Closed-form bounds for a C₁₉H₁₃ radical with four hexagons in the Hubbard model

The molecule is C₁₉H₁₃, with the SMILES [CH2]C1=CC2=CC3=CC=CC4=C3C(=C2C=C1)C(=C)C=C4. Its 19 carbons, numbered in that order, have one π orbital each, and the 22 bonds are 1–2–…–15, 16–17, 18–19, 2–15, 4–13, 6–11, 10–19, 12–16 and 16–18. The Hamiltonian is H = −t Σ hᵢⱼ + U Σ nᵢ↑nᵢ↓, where hᵢⱼ = Σσ (c†ᵢσ cⱼσ + h.c.) hops along a bond. Here t = 1 and U = 2.4, so energies are in units of t.

We bracket E₀, the lowest energy of this finite lattice model with 19 π electrons, from the bond graph and its spectrum. Working figures are rounded, while bounds come from interval arithmetic.

Bounds are rounded outwards (lower ones down, upper ones up), and working figures to the nearest. Gaps and percentages come from the printed bounds, and a percentage after “at least” is rounded down.

The graph is bipartite, with the 10 atoms 1, 3, 5, 7, 9, 11, 13, 15, 16 and 19 on one sublattice and nine on the other, so by Lieb's theorem the ground state has spin 1/2. Its adjacency matrix A has one zero eigenvalue, and the others are ±x, where y = x² solves y⁹ − 22y⁸ + 198y⁷ − 952y⁶ + 2676y⁵ − 4514y⁴ + 4491y³ − 2451y² + 606y − 34 = 0. So x = 2.5484, 2.1304, 1.8605, 1.6281, 1.2587, 1.1805, 1.0788, 0.7976 and 0.2773. Dropping the repulsion gives E₀ ≥ −2Σx ≥ −25.521.

At half filling the repulsion equals 1.2Σ(nᵢ − 1)². Give each atom all of its repulsion and half of each hop. Its d neighbours act as one orbital with hopping √d/2, so that star's lowest energy is 0.6 − √(0.36 + d). With two of degree 1, nine of degree 2 and eight of degree 3, E₀ ≥ −2×0.5662 − 9×0.9363 − 8×1.2331 = −19.4239.

Langer and Mattis's bound splits H − 11.4 by spin, into two copies of Tσ + 0.6Σsᵢ(nᵢσ − ½), where Tσ is one spin's hopping and sᵢ = 2nᵢ,−σ − 1 = ±1 is conserved. With s the diagonal matrix of those signs, each is at least −½tr√(A² + 0.36 − 0.6(As + sA)). Changing sign on one sublattice reverses only the last term, so by concavity it can be dropped:
E₀ ≥ 11.4 − tr√(A² + 0.36) ≈ 11.4 − 2(2.6181 + 2.2133 + 1.9549 + 1.7351 + 1.3944 + 1.3242 + 1.2344 + 0.9981 + 0.6610) − 0.6 = −17.4670, and the certified bound is E₀ ≥ −17.468.

For upper bounds, let the two spins fill the negative levels of −A with opposite staggered potentials ±Δ. At Δ = 0.5, with ω = √(x² + Δ²), each eigenvalue ±x contributes −x²/ω to the hopping energy and Δ/ω to the total staggered moment.

x | eigenvalues | ω | x²/ω | Δ/ω
2.5484 | 2 | 2.5970 | 2.5007 | 0.1925
2.1304 | 2 | 2.1883 | 2.0740 | 0.2285
1.8605 | 2 | 1.9265 | 1.7968 | 0.2595
1.6281 | 2 | 1.7031 | 1.5564 | 0.2936
1.2587 | 2 | 1.3544 | 1.1698 | 0.3692
1.1805 | 2 | 1.2820 | 1.0870 | 0.3900
1.0788 | 2 | 1.1890 | 0.9788 | 0.4205
0.7976 | 2 | 0.9414 | 0.6758 | 0.5311
0.2773 | 2 | 0.5717 | 0.1345 | 0.8746
0.0000 | 1 | 0.5000 | 0.0000 | 1.0000

The hopping energy is −23.9476, and the moment per atom is m = 0.42732. Each atom's double occupancy is (1 − mᵢ²)/4, and uneven moments only lower the total, so this spin-density wave's repulsion is at most 11.4(1 − m²) ≈ 9.3183, and E₀ ≤ −14.629. A self-consistent unrestricted determinant reaches −14.789, with |n↑ − n↓| = 0.77 (1), 0.74 (17), 0.51 (3), 0.50 (5), 0.44 (15), 0.43 (7), 0.42 (9, 18, 19), 0.40 (14), 0.35 (8), 0.34 (12, 16), 0.32 (2, 13), 0.29 (4, 10), 0.28 (6) and 0.27 (11) on the atoms in brackets.

A product of singlets puts the six-electron ground state on the hexagons {2, 3, 4, 13, 14, 15} and {6, 7, 8, 9, 10, 11} (at most −4.9928 each) and the two-electron one on 16–17 and 18–19 (1.2 − √5.44 = −1.1324 each), and leaves one electron on each of atoms 1, 5 and 12. The other eight bonds average to zero, so E₀ ≤ −12.250.

With the unrestricted determinant, −17.468 ≤ E₀ ≤ −14.789, a gap of 18% of that state's binding energy from separate atoms. A matrix-product state of bond dimension 200 reaches −16.190, so at least 52% of that gap is on the upper side. Redoing the closed-form constructions at other U gives:

U | E₀ ≥ | ≤ spin-density wave | ≤ product of singlets | gap to the best of these
0.5 | −23.416 | −23.152 | −18.081 | 1.1%
1 | −21.574 | −20.796 | −16.325 | 3.7%
2 | −18.508 | −16.245 | −13.290 | 14%
4 | −14.113 | −10.022 | −8.994 | 41%
8 | −9.205 | −5.361 | −5.040 | 72%
16 | −5.201 | −2.732 | −2.613 | 90%